Quantum free energy of scalar vibrations on the bow-tie lattice at T = 1/2

The infinite bow-tie lattice has sites A and B in each cell (r₁,r₂). The bonds are A–A(1,0), A–B, A–B(−1,0), A–B(0,−1), A–B(−1,−1) and their translates, where a bare letter means cell 0. Each site has one displacement u, with mass 2 on A and 1 on B. Bonds have energy ½κ(u − u′)², with κ = 1 on every bond. With ħ and Boltzmann's constant 1, bound W, the excess of the quantum over the classical free energy per mode.

Bounds are rounded outwards (lower ones down, upper ones up), and the gaps between them come from the printed numbers.

W is the mean of g = T ln(sinh y/y), y = √x, over the eigenvalues x = ω² of D, the matrix of force constants with each row divided by the mass of its site. As a sum of T ln(1 + x/ν²) over Matsubara frequencies ν, g(x) has derivatives of alternating sign. The absolute entries of D map the site weights (2, 3) to (14, 20), at most 7 times as much, so x ≤ 7.

Site A has two springs to mass 2 and four springs to mass 1, so Dᵢᵢ = 3 and (D²)ᵢᵢ = 3² + 2×1/4 + 4×1/2 = 23/2.
Site B has four springs to mass 2, so Dᵢᵢ = 4 and (D²)ᵢᵢ = 4² + 4×1/2 = 18.

For k = 0, 1, …, the moments mₖ = ⟨xᵏ⟩ begin 1, 7/2, 59/4, 269/4, 5139/16, 25351/16, 256387/32, 1322629/32. The means of (7 − x)xᵏ begin 7/2, 39/4, 36, 2393/16, 5311/8, 98527/32.

A Gauss, Radau or Lobatto rule replaces the spectrum by a few weighted nodes with the same moments up to order K, fixing none, one or both ends of x's range as nodes. The others are the roots of a polynomial that is orthogonal under the weight which vanishes at those ends. The rule integrates a Hermite interpolant of g, whose remainder has one sign, so rules with a node at 0 give lower bounds and the others upper bounds.
K = 1: Lobatto gives (1/2) g(0) + (1/2) g(7), so W ≥ 0.243.
   Gauss gives g(7/2), so W ≤ 0.264.
K = 2: Radau gives (10/59) g(0) + (49/59) g(59/14), so W ≥ 0.2590.
   Radau gives (49/59) g(39/14) + (10/59) g(7) ≈ 0.17752 + 0.08259, so W ≤ 0.2602.
K = 3: Lobatto gives (55/448) g(0) + 0.7983285 g(48/13) + (95/1204) g(7) ≈ 0 + 0.2209791 + 0.0384498, so W ≥ 0.259428.
   Gauss, from the roots of 8x² − 50x + 57, gives (5/13) g(3/2) + (8/13) g(19/4) ≈ 0.045879 + 0.213648, so W ≤ 0.259527.
K = 4: Radau, from the roots of 1140x² − 8462x + 13757, gives 0.06942 g(0) + 0.447595 g(2.40489) + 0.4829861 g(5.017915) ≈ 0 + 0.0834426 + 0.1760531, so W ≥ 0.259495.
   Radau, from the roots of 1980x² − 11038x + 10383, gives 0.3019448 g(1.198187) + 0.66636653 g(4.376560) + 0.031688622 g(7) ≈ 0.029029 + 0.215033 + 0.015442, so W ≤ 0.259504.

Gaps are relative to the last row's midpoint, W ≈ 0.259.
K | W ≥ | W ≤ | gap/W
5 | 0.25949866 | 0.25949956 | 0.00035%
6 | 0.259499235 | 0.259499323 | 3.4×10⁻⁵%
These rules and 20 exact moments took 0.04 s. The Wigner–Kirkwood series begins 7/24 − 59/1440 + 269/22680 − 571/134400 ≈ 0.2583. At K = 6, knowing only x ≤ 14 gives W ≤ 0.259499391, and having no ceiling W ≤ 0.259499556, which multiply the gap by 1.8 and 3.6.

Doubling the mass of every A changes the moments to 1, 11/4, 163/16, 1339/32, 45795/256, …, and K = 6 then gives 0.206490524 ≤ W′ ≤ 0.206490562. The reduced isotopic partition-function ratio r per A has ln r = 2(W − W′)/T, so 0.21203469 ≤ ln r ≤ 0.21203520, where Bigeleisen and Mayer's first-order formula gives 0.250.